Temple and Schur bounds for Mn₂Ni as a triangle

Site 1 is Ni²⁺ (s = 1); sites 2, 3 are Mn²⁺ (s = 5/2). H = Σ J Sᵢ·Sⱼ over 3 bonds (model values, cm⁻¹):
J = 12 on 1–3
J = 8 on 1–2
J = 1 on 2–3
Bound E(S), the lowest energy of total spin S, and find the ground state's spin.

Bounds are rounded outwards (lower ones down, upper ones up), and the squared elements w and the terms of Schur's sum are rounded up. Errors and differences come from the printed numbers.

With S(…) summing spins, H is H₀ = S₂·S₃ + 8 S₁·S(2,3) plus V = 4 S₁·S₃. If S(2,3) has spin a, H₀ has Kambe's levels ε = −3.5 a(a+1) + 4 S(S+1) − 16.75. Also 4 S₁·S₃ ≥ −4×1×(5/2 + 1) = −14.

By Weyl, a sector's nth level is at least its nth ε − 14; ρ is this bound for n = 2. Its first Kambe state has ⟨H⟩ = η ≥ E, where each bond of V adds J × projection factors × the dot product of the groups it joins. V's squared elements w to other states follow from 6j symbols, and only nonzero ones are listed. Temple gives E ≥ η − Σw/(ρ − η) if η < ρ. The Schur complement gives E ≥ L if L < ρ and Σ w/(ε − 14 − L) ≤ η − L.

S = 4, 3 multiplets: a = 5 at ε = −41.75, 4 at −6.75, 3 at 21.25.
  η = −41.75 + 4×(1/2)×(−6) = −53.75, and ρ = −20.75.
  To a = 4 at −6.75: w = 4²×11/9 < 19.56
  Temple: E ≥ −53.75 − 19.56/33 ≥ −54.343.
  Schur: L = −54.333 works, as 19.56/33.583 ≤ 0.5825 ≤ 0.583.

S = 3, 3 multiplets: a = 4 at ε = −38.75, 3 at −10.75, 2 at 10.25.
  η = −38.75 + 4×(1/2)×(−5) = −48.75, and ρ = −24.75.
  To a = 3 at −10.75: w = 4²×15/7 < 34.29
  Temple: E ≥ −48.75 − 34.29/24 ≥ −50.179.
  Schur: L = −50.103 works, as 34.29/25.353 ≤ 1.3526 ≤ 1.353.

S = 2, 3 multiplets: a = 3 at ε = −34.75, 2 at −13.75, 1 at 0.25.
  η = −34.75 + 4×(1/2)×(−4) = −42.75, and ρ = −27.75.
  To a = 2 at −13.75: w = 4²×27/10 = 43.2
  Temple: E ≥ −42.75 − 43.2/15 ≥ −45.630.
  Schur: L = −45.223 works, as 43.2/17.473 ≤ 2.4724 ≤ 2.473.

Diagonalization certifies −54.1857 ≤ E(4) ≤ −54.1856. Errors from that upper end, relative to η − E ≈ −53.75 + 54.1856 = 0.4356, with Schur and Ritz keeping the lowest Kambe states exactly:
  Weyl: ≥ −55.75 (359%)
  Temple: ≥ −54.343 (36%)
  1 state: ≥ −54.333 (34%), ≤ −53.75 (100%)
  2 states: ≥ −54.1874 (0.41%), ≤ −54.1804 (1.2%)
Second-order perturbation theory, −53.75 − 19.56/35 ≈ −54.309, is too low by 28% of η − E.

For other spins Weyl gives E(1) ≥ −43.75 from a = 2, E(0) ≥ −37.75 from a = 1, E(5) ≥ −15.75 from a = 5, and no less for the rest. So S = 4 is lowest, by between −50.103 + 54.1856 = 4.0826 and −48.75 + 54.1857 = 5.4357 cm⁻¹.